Two-electron density-matrix bounds for silanol (H₃SiOH), (4e, 4o)

The model geometry is Cs, with these bond lengths in Å: Si–O 1.66; O–H1 0.96; Si–H2, Si–H3 1.49; Si–H4 1.48. Angles: H4–Si–O 106°, H2–Si–O 112°, H1–O–Si 120°. Dihedrals: H2–Si–O–H1 61°, H4–Si–O–H1 180°. H is the Coulomb Hamiltonian of 4 electrons in the 4 natural orbitals of a ¹A′ CASSCF/cc-pVDZ solution, with 11 inner orbitals (9 a′, 2 a″) kept full. This finite model is defined by its integrals in double precision, and its lower bounds say nothing about the continuum.

Orbitals (Cs labels; main atomic weights):
1 (a′): σ(Si–H2, Si–H3); H2/H3 1s 53%, Si 3s 22%
2 (a″): σ(Si–H2, Si–H3); H2/H3 1s 62%, Si 3p 35%
3 (a′): σ*(Si–H2, Si–H3); H2/H3 1s 44%, Si 3s 34%
4 (a″): σ*(Si–H2, Si–H3); Si 3p 50%, H2/H3 1s 36%, non-valence 12%

The determinant Φ with occupations |2200⟩ lies at −366.1521 hartree. E is H's lowest singlet eigenvalue, in millihartree (mEh) from there, and −E will be called the correlation energy. How closely does each positivity condition bound E, and what does it forbid?

Energy bounds are rounded outwards (lower ones down, upper ones up). The gaps and percentages that follow come from the printed numbers, and are rounded up where marked ≤ and down where marked ≥.

⟨H⟩ is linear in the one- and two-electron density matrices (the moments), so its minimum under conditions that every state obeys is a lower bound, here certified in interval arithmetic. The minimizing moments are called the optimum. With annihilators a, occupations n = a†a and their total N, ⟨B†B⟩ ≥ 0 for any linear combination B of monomials aa (D), a†a† (Q) or a†a (G). For aaa (T1) or a†aa (T2), the three-electron terms cancel in ⟨B†B + BB†⟩ ≥ 0. The moments are spin-invariant, and obey the sum rules ⟨X(N − 4)⟩ = ⟨XS_z⟩ = 0 for X = 1 or a†a. So the 4 electrons form 3 singlet and 3 triplet pairs, as do the 4 holes. The 50 distinct moments fill blocks of these sizes.
operators | A′ | A″
D, Q, spin 0 | 6 | 4
D, Q, spin 1 | 2 | 4
G, spin 0 | 8 | 8
G, spin 1 | 8 | 8
T1, spin 1/2 | 10 | 10
T1, spin 3/2 | 2 | 2
T2, spin 1/2 | 32 | 32
T2, spin 3/2 | 12 | 12

H couples Φ by V = 129 mEh to a function with occupations |1111⟩ that lies Δ = 1897 above it, so those two alone reach about Δ/2 − √(V² + Δ²/4) = −8.7. Full CI (12 ¹A′ functions) gives a state Ψ with the leading weights |2200⟩ 0.9818, |1111⟩ 0.0079, |2020⟩ 0.0040, |0220⟩ 0.0031, |2002⟩ 0.0023, |0202⟩ 0.0008 and occupations 1.984, 1.979, 0.022, 0.014. Ψ proves E ≤ −26.7260 and is numerically exact, so a lower bound's gap to that is its own slack. Among cheaper upper bounds, CISD (9 functions) gives −26.48 and CISDT (11 functions) gives −26.50.

In the ladder, Pauli caps each spin orbital at one electron. An eigenvalue is the least value of a condition's mean square over B with coefficients of norm 1, and the last column has those below −10⁻⁵ of the next two conditions, at each optimum.
conditions | E ≥ | gap | gap over −E | seconds | eigenvalues
D | −716 | 689.274 | 2579% | 0.01 | Q −1.0, G −2.0
D+Pauli | −716 | 689.274 | 2579% | 0.01 | Q −1.0, G −2.0
DQ | −36.52 | 9.794 | 37% | 0.01 | G −0.067, T1 −0.028
DG | −27.070 | 0.344 | 1.3% | 0.02 | Q −0.0074, T1 −0.0051
DQG | −26.8840 | 0.1580 | 0.59% | 0.04 | T1 −0.00029, T2 −0.00047
DQG+T1 | −26.7282 | 0.0022 | 0.0082% | 0.03 | T2 −0.00003
DQG+T2 | −26.7261 | 0.0001 | ≤ 0.00038% | 0.07 | –
DQG+T1+T2 | −26.7261 | 0.0001 | ≤ 0.00038% | 0.08 | –

The D+Pauli optimum violates Q, for example on orbitals 1, 2 [σ(Si–H2, Si–H3)]. Take B₁ = a†₂↑a†₂↓ and B₂ = a†₁↑a†₁↓.
rounded mean of | Ψ | D+Pauli
B₁†B₁ = (1−n₂↑)(1−n₂↓) = 1 − n₂↑ − n₂↓ + n₂↑n₂↓ | 0.006 | 0.485
B₂†B₂ = (1−n₁↑)(1−n₁↓) = 1 − n₁↑ − n₁↓ + n₁↑n₁↓ | 0.004 | 0.462
B₁†B₂ = a₂↓a₂↑a†₁↑a†₁↓ = a†₁↑a†₁↓a₂↓a₂↑ | 0.005 | −1.420
For B = B₁ + B₂, the last column gives ⟨B†B⟩ = 0.485 + 0.462 − 2×1.420 = −1.893, against 0.020 in Ψ. In all, Q closes 99% of the D+Pauli gap. Imposing this 2×2 block alone gives E ≥ −412, or 45% of the gain from Q. All of Q on these 2 orbitals gives E ≥ −112.9, or 89% of that gain.

The DQ optimum violates G, for example on orbitals 1, 2 [σ(Si–H2, Si–H3)]. Take B₁ = a†₂↑a₁↓ and B₂ = a†₁↑a₂↓.
rounded mean of | Ψ | DQ
B₁†B₁ = n₁↓(1−n₂↑) = n₁↓ − n₁↓n₂↑ | 0.006 | −0.002
B₂†B₂ = (1−n₁↑)n₂↓ = n₂↓ − n₁↑n₂↓ | 0.004 | −0.002
B₁†B₂ = a†₁↓a₂↑a†₁↑a₂↓ = −a†₁↑a†₁↓a₂↓a₂↑ | −0.005 | −0.008
The last column's −0.002 for B₁ is already impossible, and the cross term makes it worse. For B = B₁ + B₂, ⟨B†B⟩ = −0.002 − 0.002 − 2×0.008 = −0.020, against 0.000 in Ψ. In all, G closes 98% of the DQ gap. Imposing this 2×2 block alone gives E ≥ −33.34, or 33% of the gain from G. All of G on these 2 orbitals gives E ≥ −32.91, or 37% of that gain.

The DG optimum violates Q, for example on orbitals 1 [σ(Si–H2, Si–H3)] and 3 [σ*(Si–H2, Si–H3)]. Take B₁ = a†₃↑a†₃↓ and B₂ = a†₁↑a†₁↓.
rounded mean of | Ψ | DG
B₁†B₁ = (1−n₃↑)(1−n₃↓) = 1 − n₃↑ − n₃↓ + n₃↑n₃↓ | 0.9850 | 0.9859
B₂†B₂ = (1−n₁↑)(1−n₁↓) = 1 − n₁↑ − n₁↓ + n₁↑n₁↓ | 0.0040 | 0.0014
B₁†B₂ = a₃↓a₃↑a†₁↑a†₁↓ = a†₁↑a†₁↓a₃↓a₃↑ | −0.0551 | −0.0645
In the last column the cross term's size exceeds the Cauchy–Schwarz limit √(0.9859×0.0014) = 0.0372. For B = B₁ + 11B₂, ⟨B†B⟩ = 0.9859 + 121×0.0014 − 22×0.0645 = −0.2637, against 0.2568 in Ψ. In all, Q closes 54% of the DG gap. Imposing this 2×2 block alone gives E ≥ −27.015, or 30% of the gain from Q. All of Q on these 2 orbitals gives E ≥ −26.990, or 43% of that gain.

The DQG optimum violates T1, for example on orbitals 1, 2 [σ(Si–H2, Si–H3)] and 3, 4 [σ*(Si–H2, Si–H3)]. Take B₁ = a₄↑a₁↓a₁↑ and B₂ = a₃↑a₂↓a₁↑ (braces are anticommutators).
rounded mean of | Ψ | DQG
{B₁†, B₁} = n₁↑n₁↓n₄↑ + (1−n₁↑)(1−n₁↓)(1−n₄↑) = 1 − n₁↑ − n₁↓ − n₄↑ + n₁↑n₁↓ + n₁↑n₄↑ + n₁↓n₄↑ | 0.00538 | 0.00640
{B₂†, B₂} = n₁↑n₂↓n₃↑ + (1−n₁↑)(1−n₂↓)(1−n₃↑) | 0.00371 | 0.00338
{B₁†, B₂} = [n₁↑ + (1−n₁↑)]a†₁↓a†₄↑a₃↑a₂↓ = a†₁↓a†₄↑a₃↑a₂↓ | −0.00446 | −0.00482
In the last column the cross term's size exceeds the Cauchy–Schwarz limit √(0.00640×0.00338) = 0.00465. For B = 2B₁ + 3B₂, ⟨B†B + BB†⟩ = 4×0.00640 + 9×0.00338 − 12×0.00482 = −0.00182, against 0.00139 in Ψ. In all, T1 closes 99% of the DQG gap. Imposing this 2×2 block alone gives E ≥ −26.8325, or 33% of the gain from T1.

T2 closes 99.9% of the DQG gap. Its eigenvalue −0.00047 at that optimum belongs to B = 0.47 a†₁↓a₃↑a₂↓ + 0.41 a†₁↑a₃↑a₂↑ + 0.39 a†₄↓a₃↓a₃↑ + 0.35 n₃↑a₄↑ − 0.24 a†₃↓a₄↓a₃↑ + …

T2 closes 95% of the DQG+T1 gap. Its eigenvalue −0.00003 at that optimum belongs to B = 0.41 n₄↑a₂↑ + 0.33 n₄↓a₂↑ + 0.32 a†₁↓a₃↓a₂↑ + 0.31 a†₁↑a₃↑a₂↑ + 0.27 n₃↓a₂↑ + …

The optima's moments, here and above, are uncertified. In this selection, n with no arrow counts both spins, and S is an orbital's spin.
rounded mean of | Ψ | DQG+T1+T2 | DQG+T1 | DQG | DQ
n₁ | 1.984 | 1.984 | 1.984 | 1.984 | 1.980
n₂ | 1.979 | 1.979 | 1.979 | 1.980 | 1.980
n₃ | 0.022 | 0.022 | 0.022 | 0.022 | 0.021
n₄ | 0.014 | 0.014 | 0.014 | 0.015 | 0.021
a†₃↑a†₃↓a₂↓a₂↑ | −0.063 | −0.063 | −0.063 | −0.061 | −0.053
a†₃↑a†₃↓a₁↓a₁↑ | −0.055 | −0.055 | −0.055 | −0.061 | −0.077
a†₄↑a†₄↓a₂↓a₂↑ | −0.048 | −0.048 | −0.048 | −0.054 | −0.077
S₁·S₂ | −0.006 | −0.006 | −0.006 | −0.005 | −0.002

So −26.7261 ≤ E ≤ −26.7260. CISD provably holds at least 26.48/26.8840 ≥ 98.4% of the correlation energy by DQG, and 26.48/26.7261 ≥ 99.0% by DQG+T1+T2.